Blume–Emery–Griffiths model on the Cairo pentagonal lattice, with J₁, J₂, J₄, K₁ and D

The infinite Cairo pentagonal lattice has sites (0,0), (4,4) of type A and (1,−3), (−3,−1), (3,1), (−1,3) of type B, repeated with periods (8,0) and (0,8), with metric R² = x² + y². Each site has a spin S = 0 or ±1, and H = Σ J SᵢSⱼ + Σ K Sᵢ²Sⱼ² + Σ D Sᵢ², counting each pair once, with couplings labelled by symmetry class.

class | R² | example | pairs per site
1 | 8 | (5,−1) to (3,1), B–B | 1/3
2 | 10 | (0,0) to (3,1), A–B | 4/3
4 | 26 | (0,0) to (1,5), A–B | 4/3

Bound the ground-state energy per site, E₀, for (J₁, J₂, J₄, K₁, D) = (5, −1, −1, 1, 1), (3, 3, −1, −2, 1), (12, 1, −6, 11, 2) and (6, 3, −5, 4, −1).

With spatial averages Q = ⟨S²⟩, C = ⟨SᵢSⱼ⟩ and X = ⟨Sᵢ²Sⱼ²⟩, the energy per site is E = (1/3)J₁C₁ + (4/3)J₂C₂ + (4/3)J₄C₄ + (1/3)K₁X₁ + (1/3)DQ_A + (2/3)DQ_B. An inequality that holds in every state of a small cluster can be averaged over all the cluster's symmetry images. That makes it a linear constraint on these moments in any configuration, periodic or not. Below, a, b, c, … are the values on a cluster's sites, in order, and brackets give the classes of their pairs. Each step adds a constraint that the last optimum violates, and minimizes E again. The steps were picked from a wider search, with the final certificate known.

For (5, −1, −1, 1, 1), E = (1/3)Q_A + (2/3)Q_B + (5/3)C₁ − (4/3)C₂ − (4/3)C₄ + (1/3)X₁. Term by term, E ≥ −13/3 at the moments (Q_A, Q_B, C₁, C₂, C₄, X₁) = (0, 0, −1, 1, 1, 0).
On the pair a (5,−1), b (3,1) [types BB; in class 1], ab + a²b² ≥ 0 in all 3² states, so L₁ = C₁ + X₁ ≥ 0. It was −1 at the last optimum; now linear programming gives E ≥ −4 at (0, 0, −1, 1, 1, 1).
On the sites of L₁, a² + b² − 2a²b² ≥ 0 in all 3² states, so L₂ = Q_B − X₁ ≥ 0. It was −1; now E ≥ −10/3 at (0, 1, −1, 1, 1, 1).
On (0,0), (1,5) [types AB; in class 4], a² − ab ≥ 0 in all 3² states, so L₃ = Q_A − C₄ ≥ 0. It was −1; now E ≥ −3 at (1, 1, −1, 1, 1, 1).
On the triangle a (5,−1), b (0,0), c (3,1) [types BAB; ac in class 1; bc in 2; ab in 4], a² + c² − ab + ac − bc − a²c² ≥ 0 in all 3³ states, so L₄ = 2Q_B + C₁ − C₂ − C₄ − X₁ ≥ 0. It was −2; now E ≥ −5/3 at (1, 1, 0, 1, 1, 0).
On the sites of L₁, −a² − b² + a²b² ≥ −1 in all 3² states, so L₅ = 1 − 2Q_B + X₁ ≥ 0. It was −1; now E ≥ −1 at (0, 1/2, 0, 1, 0, 0).
On the sites of L₄, b² + c² − ab + ac − 2bc ≥ 0 in all 3³ states, so L₆ = Q_A + Q_B + C₁ − 2C₂ − C₄ ≥ 0. It was −3/2; now E ≥ −3/4 at (3/4, 1/2, 0, 1/4, 3/4, 0).
On the sites of L₄, a² + b² − 2ab + ac − bc ≥ 0 in all 3³ states, so L₇ = Q_A + Q_B + C₁ − C₂ − 2C₄ ≥ 0. It was −1/2; now E ≥ −2/3 at (0, 1, −1, 0, 0, 1).
The certificate is E + 2/3 = (1/2)L₁ + (5/6)L₄ + (2/3)L₅ + (1/6)L₆ + (1/6)L₇, in which no term is negative. From above, a search of periodic cells suggests S = 0 where y ≡ 3 mod 4; otherwise S = +1 (6-site cell). Per cell SᵢSⱼ sums to 0 over 2, 4 over 8 and 4 over 8 pairs, and the moments are (1, 1/2, 0, 1/2, 1/2, 0), so E₀ = −2/3.
Relative to the ordering energy (a uniformly random configuration’s energy minus this one’s), 22/27 + 2/3 = 40/27, the gap went 248%, 225%, 180%, 158%, 68%, 23%, 5.6%, 0, and dropping one constraint reopens it to 34% (L₁), 38% (L₄), 23% (L₅), 15% (L₆) or 5.6% (L₇).

For (3, 3, −1, −2, 1), E = (1/3)Q_A + (2/3)Q_B + C₁ + 4C₂ − (4/3)C₄ − (2/3)X₁. With L₁ to L₇, E ≥ −6 at (1, 1, −1, −1, 1, 1).
On a (0,0), b (3,1), c (−1,3), d (4,4) [types ABBA; ab, ac, bd in 2; cd in 4], ab + ac + bd − cd ≥ −2 in all 3⁴ states, so L₈ = 2 + 3C₂ − C₄ ≥ 0. It was −2; now E ≥ −11/3 at (0, 1, −1, −1, −1, 1).
On (0,0), (3,1) [types AB; in class 2], a² + ab ≥ 0 in all 3² states, so L₉ = Q_A + C₂ ≥ 0. It was −1; now E ≥ −7/2 at (1/2, 1, −1, −1/2, 1/2, 1).
The certificate is E + 7/2 = (2/3)L₂ + (1/12)L₃ + (5/4)L₈ + (1/4)L₉ + (1 + C₁). Take S = 0 at (−4,4), (4,4); S = −1 at (5,−1), (0,0), (−5,1), (7,3), (1,5); otherwise S = +1, with periods (8,8), (8,−8) (12-site cell). Per cell SᵢSⱼ sums to −4 over 4, −8 over 16 and 8 over 16 pairs, which matches the optimum, so E₀ = −7/2.
Relative to the ordering energy, 10/27 + 7/2 = 209/54, the gap went 65%, 4.3%, 0, and dropping one constraint reopens it to 13% (L₂), 65% (L₈) or 4.3% (L₉). Dropping just L₃ costs nothing. For general couplings the multipliers are (K₁ + 2D)/3 on L₁, 2D/3 on L₂, (D − 4J₂ − 12J₄)/12 on L₃, (4J₂ − 4J₄ − D)/12 on L₈, (4J₂ + 12J₄ + 3D)/12 on L₉ and (J₁ − K₁ − 2D)/3 on (1 + C₁). Varying J₂ alone, the proof holds for 9/4 ≤ J₂ ≤ 13/4.

For (12, 1, −6, 11, 2), E = (2/3)Q_A + (4/3)Q_B + 4C₁ + (4/3)C₂ − 8C₄ + (11/3)X₁. With L₁ to L₉, E ≥ −46/7 at (1, 1/2, 0, −5/14, 13/14, 0).
On the sites of L₃, b² − ab ≥ 0 in all 3² states, so L₁₀ = Q_B − C₄ ≥ 0. It was −3/7; now E ≥ −27/5 at (1, 4/5, −3/5, −2/5, 4/5, 3/5).
On a (5,−1), b (0,0), c (−1,3), d (4,4) [types BABA; bc in 2; ab, ad, cd in 4], 2a² + b² + d² − 2ab − 2ad + bc − cd ≥ 0 in all 3⁴ states, so L₁₁ = 2Q_A + 2Q_B + C₂ − 5C₄ ≥ 0. It was −4/5; now E ≥ −13/3 at (1, 8/9, −7/9, −4/9, 2/3, 7/9).
On the sites of L₁₁, −ab − ad + bc − cd ≥ −2 in all 3⁴ states, so L₁₂ = 2 + C₂ − 3C₄ ≥ 0. It was −4/9; now E ≥ −35/9 at (1, 2/3, −1/3, 0, 2/3, 1/3).
On a (5,−1), b (0,0), c (8,0), d (3,1), e (4,4) [types BAABA], add these lines, whose means follow the arrows:
  c² → Q_A
  5a² → 5Q_B
  5ad → 5C₁
  2ac − de − 3bd → −2C₂
  −2cd − 6ab − 7ae → −15C₄
  a²d² → X₁
  3be − 3ce → 0, in a further class 5, with R² = 32
Over 3⁵ states the least sum is −5, so L₁₃ = 5 + Q_A + 5Q_B + 5C₁ − 2C₂ − 15C₄ + X₁ ≥ 0. It was −2; now E ≥ −65/18 at (1, 7/12, −1/6, −1/4, 7/12, 1/6).
On the sites of L₁₃, add:
  a² → Q_B
  ad → C₁
  ac − bd → 0, in class 2
  −cd − 2(ab + ae) → −5C₄
  a²d² → X₁
  be − ce → 0, in class 5
Over 3⁵ states the least sum is −2, so L₁₄ = 2 + Q_B + C₁ − 5C₄ + X₁ ≥ 0. It was −1/3; now E ≥ −7/2 at (4/5, 3/4, −1/2, −7/20, 11/20, 1/2).
The certificate is E + 7/2 = (13/4)L₁ + (7/24)L₁₁ + (29/24)L₁₂ + (1/12)L₁₃ + (1/3)L₁₄. Take S = −1 where x − y ≡ 0, 6, 10 mod 16; S = +1 for 2, 8, 14; otherwise S = 0 (12-site cell). Per cell SᵢSⱼ sums to −2 over 4, −8 over 16 and 8 over 16 pairs, and the moments are (1, 1/2, −1/2, −1/2, 1/2, 1/2), so E₀ = −7/2.
Relative to the ordering energy, 80/27 + 7/2 = 349/54, the gap went 48%, 29%, 13%, 6.0%, 1.7%, 0, and dropping one constraint reopens it to 38% (L₁), 4.5% (L₁₁), 3.0% (L₁₂), 1.1% (L₁₃) or 1.7% (L₁₄). The simpler choice of S = 0 where y ≡ 3 mod 4; otherwise S = +1 (6-site cell) has moments (1, 1/2, 0, 1/2, 1/2, 0), so the certificate's nonzero terms are L₁₁ = 1 and L₁₂ = 1, and it lies (7/24)·1 + (29/24)·1 = 3/2 above the lower bound.

For (6, 3, −5, 4, −1), E = −(1/3)Q_A − (2/3)Q_B + 2C₁ + 4C₂ − (20/3)C₄ + (4/3)X₁. With L₁ to L₁₄, E ≥ −7 at (1, 1, −1, −1/2, 1/2, 1).
The certificate is E + 7 = (4/3)L₁ + (2/3)L₈ + 2L₁₂ + (1/3)(1 − Q_A) + (2/3)(1 − Q_B) + (2/3)(1 + C₁). Take S = −1 where 3x − y ≡ 0, 2, 14 mod 16; otherwise S = +1 (12-site cell). Per cell SᵢSⱼ sums to −4 over 4, −8 over 16 and 8 over 16 pairs, which matches the optimum, so E₀ = −7.
Relative to the ordering energy, −2/27 + 7 = 187/27, dropping one constraint reopens the gap to 2.1% (L₁), 13% (L₈) or 2.1% (L₁₂). In this structure (4,12) and (4,4) and their periodic copies can each change at no cost, and no two share a term, so the residual entropy is at least (1/6) ln 2 per site.

The searches whose results were kept took 0.2 s.